Delsarte–Yudin bounds for 34 axes on ℝP² with the frame potential (1 − r²)¹⁰

N = 34 undirected axes in ℝ³ act as classical particles. Two at an angle θ have the distance r = sin θ. The energy E sums (1 − r²)¹⁰ over all 561 pairs, and E₀ is its minimum.

Bounds are rounded outwards (lower ones down, upper ones up). Gaps come from the printed bounds.

With t = cos²θ, a pair has f(t) = t¹⁰. The zonal polynomials of ℝP² are P₁ = (3t − 1)/2, P₂ = (35t² − 30t + 3)/8, P₃ = (231t³ − 315t² + 105t − 5)/16, P₄ = (6435t⁴ − 12012t³ + 6930t² − 1260t + 35)/128, P₅ = (46189t⁵ − 109395t⁴ + 90090t³ − 30030t² + 3465t − 63)/256, … By the addition theorem, each structure factor S_k = 1 + (1/17) Σ_pairs P_k(t) is a sum of squares. For h = Σ c_k P_k,
E = 578 c₀ − 17 h(1) + Σ_pairs (f − h) + 17 Σ_(k≥1) c_k S_k,
so E₀ ≥ 578 c₀ − 17 h(1) if h ≤ f and c₁, c₂, … ≥ 0.

Where should h touch f? The uniform moments are ⟨t^j⟩ = 1/3, 1/5, 1/7, 1/9, 1/11, 1/13, 1/15, … If S₁ to S_m vanished, a particle's 33 partners would have Σ t^j = 34⟨t^j⟩ − 1 = 31/3, 29/5, 27/7, 25/9, 23/11, 21/13, 19/15, … up to j = m. Rule m, the Gauss or Radau quadrature for these sums, puts w partners at each root t of a polynomial. As f's derivatives are nonnegative, its Hermite interpolant there is an h ≤ f. Each has c_k ≥ 0, and proves E₀ ≥ 17 Σ w f. The last column is the rule's own 1 + Σ w P_(m+1)(t), which no real configuration can make negative. All entries are calculated from the unrounded t and w.
m | polynomial | t (w) | f(t) | lower bound | S_(m+1)
1 | 99t − 31 | 0.313 (33) | 9.063×10⁻⁶ | 0.005 | −11
2 | t(155t − 87) | 0 (14.59), 0.561 (18.41) | 0, 0.003104 | 0.97 | −8.7
3 | 245t² − 195t + 18 | 0.107 (21.3), 0.689 (11.7) | 1.891×10⁻¹⁰, 0.02423 | 4.81 | −6.7
4 | t(378t² − 385t + 75) | 0 (9.19), 0.262 (15.54), 0.756 (8.27) | 0, 1.548×10⁻⁶, 0.06107 | 8.58 | −4.9
5 | 4389t³ − 5355t² + 1575t − 65 | 0.049 (14.8), 0.382 (11.68), 0.789 (6.52) | 8.233×10⁻¹⁴, 6.583×10⁻⁵, 0.09366 | 10.398 | −2.6
6 | t(5577t³ − 7623t² + 2835t − 245) | 0 (6.09), 0.124 (11.55), 0.443 (9.48), 0.800 (5.88) | 0, 8.616×10⁻¹⁰, 0.0002886, 0.1077 | 10.810 | 1.2
At m = 7, 19305t⁴ − 24024t³ + 6930t² − 35 has a root outside (0, 1). Rule 6 has S₈ = 7.7, S₉ = −3.3, S₁₀ = 0.50, S₁₁ = 0.46, S₁₂ = 0.73.

For an explicit h of degree 4, round the nodes to 0, 0.25, 0.25, 0.75, 0.75 (doubled where h is tangent). Calculated unrounded and shown to 5 decimals (or to one digit where that would give 0), f's divided differences are
order 0: 0, 1×10⁻⁶, 1×10⁻⁶, 0.05631, 0.05631
order 1: 4×10⁻⁶, 0.00004, 0.11263, 0.75085
order 2: 0.00014, 0.22517, 1.27644
order 3: 0.30005, 2.10254
order 4: 2.40332
h = (4×10⁻⁶)t + 0.00014t(t − 0.25) + 0.30005t(t − 0.25)² + 2.40332t(t − 0.25)²(t − 0.75)
= −0.09393t + 0.90157t² − 2.7041t³ + 2.40332t⁴
= 0.02974 + 0.13593 P₁ + 0.16994 P₂ + 0.12344 P₃ + 0.0478 P₄.
Here f − h = t(t − 0.25)²(t − 0.75)² f⁽⁵⁾(ξ)/120 ≥ 0, h(1) = 0.50685 and E₀ ≥ 8.5.

Rule 6 violates S₉ ≥ 0. Linear programs go further, with h ≤ f proved in interval arithmetic.
degree | k > 6 held at S_k ≈ 0 | nearest shells t (w) with w ≥ 0.01, uncertified | lower bound | next S_k ≤ −0.002 (k ≤ 22) | seconds
9 | 9 | 0.148 (9.97), 0.451 (9.06), 0.801 (5.82) | 10.830 | S₁₀ = −3.1 | 0.05
10 | 9, 10 | 0.231 (5.45), 0.467 (8.05), 0.802 (5.74) | 10.850 | S₁₁ = −2.5 | 0.06
11 | 9, 10, 11 | 0.333 (4.96), 0.495 (6), 0.803 (5.65) | 10.8646 | S₁₂ = −1.4 | 0.04
12 | 9, 10, 11, 12 | 0.378 (5.85), 0.518 (4.32), 0.804 (5.61) | 10.8694 | S₁₅ = −1.2 | 0.04
22 | 9, 10, 11, 12, 15, 18, 19 | 0.384 (5.9), 0.52 (4.13), 0.804 (5.6) | 10.8697 | – | 0.07

The best of 1000 numerical descents has, numerically, the point group D3d, 9 kinds of site and the Delaunay coordinations 5 (×6), 6 (×28), with t from 5×10⁻⁵ to 0.839. Its verified energy gives 10.8697 ≤ E₀ ≤ 10.9592. Relative to the upper bound, the gap is 100% at degree 1, 91% at 2, 56% at 3, 22% at 4, 5.1% at 5, 1.4% at 6, 1.2% at 9, 1.0% at 10, 0.86% at 11, 0.82% at 12 and 0.82% at 22.

Of the remaining gap of 0.0895, Σ (f − h) supplies 39.7% (all shares are uncertified, and from unrounded values). Here the trial's pairs are assigned to the relaxed optimum's nearest shell in t:
r | partners, relaxed | partners, trial | share of gap
0.443 | 5.60 | 5.82 | 36.8%
0.692 | 4.13 | 3.35 | 2.6%
0.785 | 5.90 | 6.53 | 0.2%
0.909 | 3.84 | 3.18 | 0.1%
0.935 | 3.96 | 3.18 | under 0.1%
0.975 | 4.99 | 7.06 | under 0.1%
0.999 | 4.58 | 3.88 | under 0.1%
The S_k supply 60.3%, with 14.7% from those that the next table leaves out. Forbidding P_k at degree 22 adds the last column to the relative gap. A 0 means zero within the solvers' tolerance.
k | c_k | relaxed S_k | trial S_k | share of gap | loss
1 | 0.191 | 0 | 0.00014 | 0.5% | 99%
2 | 0.243 | 0 | 0.0011 | 4.9% | 98%
4 | 0.118 | 0 | 0.0021 | 4.8% | 45%
5 | 0.0481 | 0 | 0.0073 | 6.6% | 17%
6 | 0.0111 | 0 | 0.012 | 2.4% | 4.0%
7 | 0 | 2.3 | 3.1 | 0% | 0
8 | 0 | 4.4 | 2.5 | 0% | 0
9 | 0.00156 | 0 | 0.68 | 20.1% | 0.33%
10 | 0.00173 | 0 | 0.19 | 6.3% | 0.24%

No slack term can exceed the gap, so a ground state has every r ≥ 0.15 (by interval bounds on the last f − h; the trial's least is 0.401) and S₁ ≤ 0.0895/(17c₁) ≤ 0.028.